A lower bound worked in full for CH₃S, (3e, 3o)

The model geometry is Cs, with these bond lengths in Å: C–S 1.79; C–H1, C–H3 1.10; C–H2 1.10. Angles: H1–C–H2 108°, H1–C–H3 110°, H2–C–S 107°. H is the Coulomb Hamiltonian of 3 electrons in the 3 natural orbitals of a ²A′ CASSCF/cc-pVDZ solution, with 11 inner orbitals (8 a′, 3 a″) kept full.

Orbitals (Cs labels; main atomic weights):
1 (a′): σ(C–H2); C 2p 46%, H2 1s 42%
2 (a′): S 3p
3 (a′): σ*(C–H2); H2 1s 53%, C 2p 30%

With E_pq = Σ_σ a†_pσ a_qσ, and leaving out the constant energy of the nuclei and inner orbitals, H = Σ h_pq E_pq + ½ Σ (pq|rs)(E_pq E_rs − δ_qr E_ps). The integrals below, rounded to whole millihartrees (mEh), define this finite model, whose lower bounds say nothing about the continuum. Those not related to them by permutation symmetry are zero.
h₁₁ = −1555, h₂₂ = −912, h₃₃ = −689, h₁₂ = −25, h₁₃ = −27, h₂₃ = 29
(11|11) = 658, (22|22) = 466, (33|33) = 708, (11|22) = 252, (11|33) = 656, (22|33) = 246
(12|12) = 15, (13|13) = 164, (23|23) = 7
(11|12) = 59, (11|13) = 3, (11|23) = −20, (12|13) = −11, (12|22) = −32, (12|23) = −6, (12|33) = 61, (13|22) = 20, (13|23) = 26, (13|33) = −7, (22|23) = 15, (23|33) = −24

Enclose its lowest doublet energy E by a trial state and a certificate short enough to check.

Energy bounds are rounded outwards (lower ones down, upper ones up), and floors on eigenvalues and the certificate's constant are rounded down. Gaps come from the printed energies.

The determinant Φ with occupations |210⟩ has E₀ = 2h₁₁ + h₂₂ + (11|11) + 2(11|22) − (12|12) = −2875. These orthogonal functions have its spin:
E₃₁²Φ/2, with coupling to Φ (13|13) = 164, lies −2h₁₁ + 2h₃₃ − (11|11) + (33|33) − 2(11|22) + 2(22|33) + (12|12) − (23|23) = 1778 above it
E₃₁E₃₂Φ, with coupling to Φ (13|23) = 26, lies −h₁₁ − h₂₂ + 2h₃₃ − (11|11) + (33|33) − 2(11|22) + 2(11|33) + (12|12) − (13|13) = 1798 above it
On Φ and these, H − E₀ has the lower triangle [0; 164, 1778; 26, −71, 1798]. The coefficients 1, −0.09, −0.02 give E ≤ −2875 − 15.6946/1.0085 ≤ −2890.56. Full CI, which is numerically exact, gives E ≤ −2890.778, so the correlation energy E₀ − E is 15.778 mEh.

On 3 electrons, H is a sum over pairs of K = (h + h′)/2 + v, where h and h′ act on the pair's two electrons and v is their repulsion. A doublet has on average 1.5 singlet and 1.5 triplet pairs. Each costs at least K's lowest eigenvalue for its spin (the D condition). The normalized pair 11 has 2×(−1555)/2 + 658 = −897.0, and 12 has (−1555 − 912)/2 + 252 ± 15. Here are K's blocks, as rounded lower triangles, each with a floor on its eigenvalues that was proved by exact elimination.
Singlet 11, 12, 13, 22, 23, 33: [−897.0; 65.8, −966.5; −14.8, −16.5, −302.0; 15.0, −62.9, −8.5, −446.0; −15.6, 0.5, 74.5, 41.7, −547.5; 164.0, 36.8, −29.0, 7.0, −13.4, 19.0] ≥ −1016.3
Triplet 12, 13, 23: [−996.5; 5.5, −630.0; −12.5, 22.5, −561.5] ≥ −997.0
So E ≥ −1.5×1016.3 − 1.5×997.0 ≥ −3020.0, a gap of 819% of the correlation energy.

Holes give the Q condition. The full shell has the Fock elements F₁₁ = −1555 + 658 + 2×252 − 15 + 2×656 − 164 = 740, F₂₂ = −912 + 466 + 2×252 − 15 + 2×246 − 7 = 528, F₃₃ = −689 + 708 + 2×656 − 164 + 2×246 − 7 = 1652, F₁₂ = 98, F₁₃ = 15 and F₂₃ = −9, and the energy tr(h + F) = −236. Its 3 holes have −F for h and the same repulsion, and form 1.5 singlet and 1.5 triplet pairs.
Singlet 11, 12, 13, 22, 23, 33: [−82.0; 14.1, −367.0; −6.4, −26.5, −376.0; 15.0, −114.6, −8.5, −62.0; −15.6, 6.5, 38.0, 27.6, −837.0; 164.0, 36.8, −20.5, 7.0, −27.6, −944.0] ≥ −980.8
Triplet 12, 13, 23: [−397.0; −4.5, −704.0; −18.5, −14.0, −851.0] ≥ −853.1
So E ≥ −236 − 1.5×980.8 − 1.5×853.1 ≥ −2986.9, a gap of 609%.

Subtracting squares first does better. Let γ_pq = ⟨E_pq⟩ and Γ_pq,rs = Σ_στ ⟨a†_pσ a†_qτ a_sτ a_rσ⟩ = Γ_qp,sr = Γ_rs,pq in a real state, so that ⟨H⟩ = Σ h_pq γ_pq + ½ Σ (pr|qs) Γ_pq,rs. ‖B‖² is ⟨B†B⟩ summed over any spin components, P†_pq = a†_p↑a†_q↓ + a†_q↑a†_p↓ (one term if p = q), and σ_pq = a†_p σ a_q with Pauli's matrices.
s₁ = ‖P†₁₁ + 0.19P†₁₂ + 0.1P†₃₃ − 0.02P†₂₃‖² = 1.083 − 1.0361γ₁₁ − 0.0365γ₂₂ − 0.0104γ₃₃ − 0.38γ₁₂ + 0.0076γ₁₃ + 0.004γ₂₃ + 0.5Γ₁₁,₁₁ + 0.0361Γ₁₂,₁₂ + 0.0361Γ₁₂,₂₁ + 0.0004Γ₂₃,₂₃ + 0.0004Γ₂₃,₃₂ + 0.005Γ₃₃,₃₃ + 0.38Γ₁₁,₁₂ − 0.04Γ₁₁,₂₃ + 0.1Γ₁₁,₃₃ − 0.0076Γ₁₂,₂₃ − 0.0076Γ₁₂,₃₂ + 0.038Γ₁₂,₃₃ − 0.004Γ₂₃,₃₃
s₂ = ‖P†₁₃ − 0.08P†₁₂‖² = 2.0128 − 1.0064γ₁₁ − 0.0064γ₂₂ − γ₃₃ + 0.16γ₂₃ + 0.0064Γ₁₂,₁₂ + 0.0064Γ₁₂,₂₁ + Γ₁₃,₁₃ + Γ₁₃,₃₁ − 0.16Γ₁₂,₁₃ − 0.16Γ₁₂,₃₁
s₃ = ‖P†₁₃ − 0.43P†₂₂ − 0.11P†₁₁‖² = 2.197 − 1.0121γ₁₁ − 0.1849γ₂₂ − γ₃₃ + 0.22γ₁₃ + 0.00605Γ₁₁,₁₁ + Γ₁₃,₁₃ + Γ₁₃,₃₁ + 0.09245Γ₂₂,₂₂ − 0.22Γ₁₁,₁₃ + 0.0473Γ₁₁,₂₂ − 0.86Γ₁₃,₂₂
s₄ = ‖σ₁₃ − 0.09σ₃₁ + 0.02σ₂₂‖² = 0.0243γ₁₁ + 0.0012γ₂₂ + 3γ₃₃ − 2.0162Γ₁₃,₁₃ − 1.0081Γ₁₃,₃₁ − 0.0012Γ₂₂,₂₂ + 0.54Γ₁₁,₃₃ − 0.0728Γ₁₂,₂₃ − 0.0364Γ₁₂,₃₂
s₅ = ‖P†₂₂ + 0.47P†₁₃ + 0.37P†₁₁‖² = 1.5787 − 0.3578γ₁₁ − γ₂₂ − 0.2209γ₃₃ − 0.3478γ₁₃ + 0.06845Γ₁₁,₁₁ + 0.2209Γ₁₃,₁₃ + 0.2209Γ₁₃,₃₁ + 0.5Γ₂₂,₂₂ + 0.3478Γ₁₁,₁₃ + 0.37Γ₁₁,₂₂ + 0.94Γ₁₃,₂₂
s₆ = ‖P†₁₂ − 0.19P†₁₁ − 0.03P†₂₃ + 0.01P†₃₃‖² = 2.038 − 1.0361γ₁₁ − 1.0009γ₂₂ − 0.001γ₃₃ + 0.38γ₁₂ + 0.06γ₁₃ + 0.0006γ₂₃ + 0.01805Γ₁₁,₁₁ + Γ₁₂,₁₂ + Γ₁₂,₂₁ + 0.0009Γ₂₃,₂₃ + 0.0009Γ₂₃,₃₂ + 0.00005Γ₃₃,₃₃ − 0.38Γ₁₁,₁₂ + 0.0114Γ₁₁,₂₃ − 0.0019Γ₁₁,₃₃ − 0.06Γ₁₂,₂₃ − 0.06Γ₁₂,₃₂ + 0.02Γ₁₂,₃₃ − 0.0006Γ₂₃,₃₃

In ⟨H⟩ − 478s₁ − 115.4s₂ − 190.6s₃ − 114.7s₄ − 11.2s₅ − 5s₆, these coefficients change:
constant: −1.083×478 − 2.0128×115.4 − 2.197×190.6 − 1.5787×11.2 − 2.038×5 ≥ −1196.58
γ₁₁: −1555 + 1.0361×478 + 1.0064×115.4 + 1.0121×190.6 − 0.0243×114.7 + 0.3578×11.2 + 1.0361×5 ≈ −744.3
γ₂₂: −912 + 0.0365×478 + 0.0064×115.4 + 0.1849×190.6 − 0.0012×114.7 + 11.2 + 1.0009×5 ≈ −842.51
γ₃₃: −689 + 0.0104×478 + 115.4 + 190.6 − 3×114.7 + 0.2209×11.2 + 0.001×5 ≈ −719.65
γ₁₂: −50 + 0.38×478 − 0.38×5 = 129.74
γ₁₃: −54 − 0.0076×478 − 0.22×190.6 + 0.3478×11.2 − 0.06×5 ≈ −95.97
γ₂₃: 58 − 0.004×478 − 0.16×115.4 − 0.0006×5 ≈ 37.62
Γ₁₁,₁₁: 329 − 0.5×478 − 0.00605×190.6 − 0.06845×11.2 − 0.01805×5 ≈ 87.99
Γ₁₂,₁₂: 252 − 0.0361×478 − 0.0064×115.4 − 5 ≈ 229.01
Γ₁₂,₂₁: 15 − 0.0361×478 − 0.0064×115.4 − 5 ≈ −7.99
Γ₁₃,₁₃: 656 − 115.4 − 190.6 + 2.0162×114.7 − 0.2209×11.2 ≈ 578.78
Γ₁₃,₃₁: 164 − 115.4 − 190.6 + 1.0081×114.7 − 0.2209×11.2 ≈ −28.85
Γ₂₂,₂₂: 233 − 0.09245×190.6 + 0.0012×114.7 − 0.5×11.2 ≈ 209.92
Γ₂₃,₂₃: 246 − 0.0004×478 − 0.0009×5 ≈ 245.8
Γ₂₃,₃₂: 7 − 0.0004×478 − 0.0009×5 ≈ 6.8
Γ₃₃,₃₃: 354 − 0.005×478 − 0.00005×5 ≈ 351.61
Γ₁₁,₁₂: 118 − 0.38×478 + 0.38×5 = −61.74
Γ₁₁,₁₃: 6 + 0.22×190.6 − 0.3478×11.2 ≈ 44.04
Γ₁₁,₂₂: 15 − 0.0473×190.6 − 0.37×11.2 ≈ 1.84
Γ₁₁,₂₃: −22 + 0.04×478 − 0.0114×5 ≈ −2.94
Γ₁₁,₃₃: 164 − 0.1×478 − 0.54×114.7 + 0.0019×5 ≈ 54.27
Γ₁₂,₁₃: −40 + 0.16×115.4 ≈ −21.54
Γ₁₂,₂₃: −12 + 0.0076×478 + 0.0728×114.7 + 0.06×5 ≈ 0.28
Γ₁₂,₃₁: −22 + 0.16×115.4 ≈ −3.54
Γ₁₂,₃₂: 40 + 0.0076×478 + 0.0364×114.7 + 0.06×5 ≈ 48.11
Γ₁₂,₃₃: 52 − 0.038×478 − 0.02×5 ≈ 33.74
Γ₁₃,₂₂: −12 + 0.86×190.6 − 0.94×11.2 ≈ 141.39
Γ₂₃,₃₃: −48 + 0.004×478 + 0.0006×5 ≈ −46.09
Sharing each, unrounded, among its equal moments gives new integrals, and a new K.
Singlet 11, 12, 13, 22, 23, 33: [−568.32; 2.21, −572.39; −2.79, −3.13, −182.04; 1.84, 0.62, 99.98, −422.67; −2.08, 0.20, 119.44, 34.51, −528.47; 54.27, 23.85, −43.83, 7.00, −19.29, −16.43] ≥ −573.67
Triplet 12, 13, 23: [−556.40; 0.41, −124.35; 0.08, 67.44, −542.08] ≥ −556.41
So E ≥ −1196.58 − 1.5×573.67 − 1.5×556.41 = −2891.70, a gap of 5.8%, and with the short trial state −2891.70 ≤ E ≤ −2890.56.

What each square buys, with the weights optimized afresh each time:
square | E ≥ with those up to it | E ≥ with all but it
s₁ | −2946.6 | −2990.8
s₂ | −2898.7 | −2892.6
s₃ | −2895.7 | −2896.5
s₄ | −2892.0 | −2895.4
s₅ | −2891.7 | −2891.9
s₆ | −2891.7 | −2891.7

A semidefinite program over all squares of aa, a†a† and a†a (DQG) certifies −2890.813 (a gap of 0.22%, in 0.01 s). Adding T1 and T2′, the sums of two squares of cubic operators whose three-electron terms cancel, gives −2890.779 (exact but for rounding).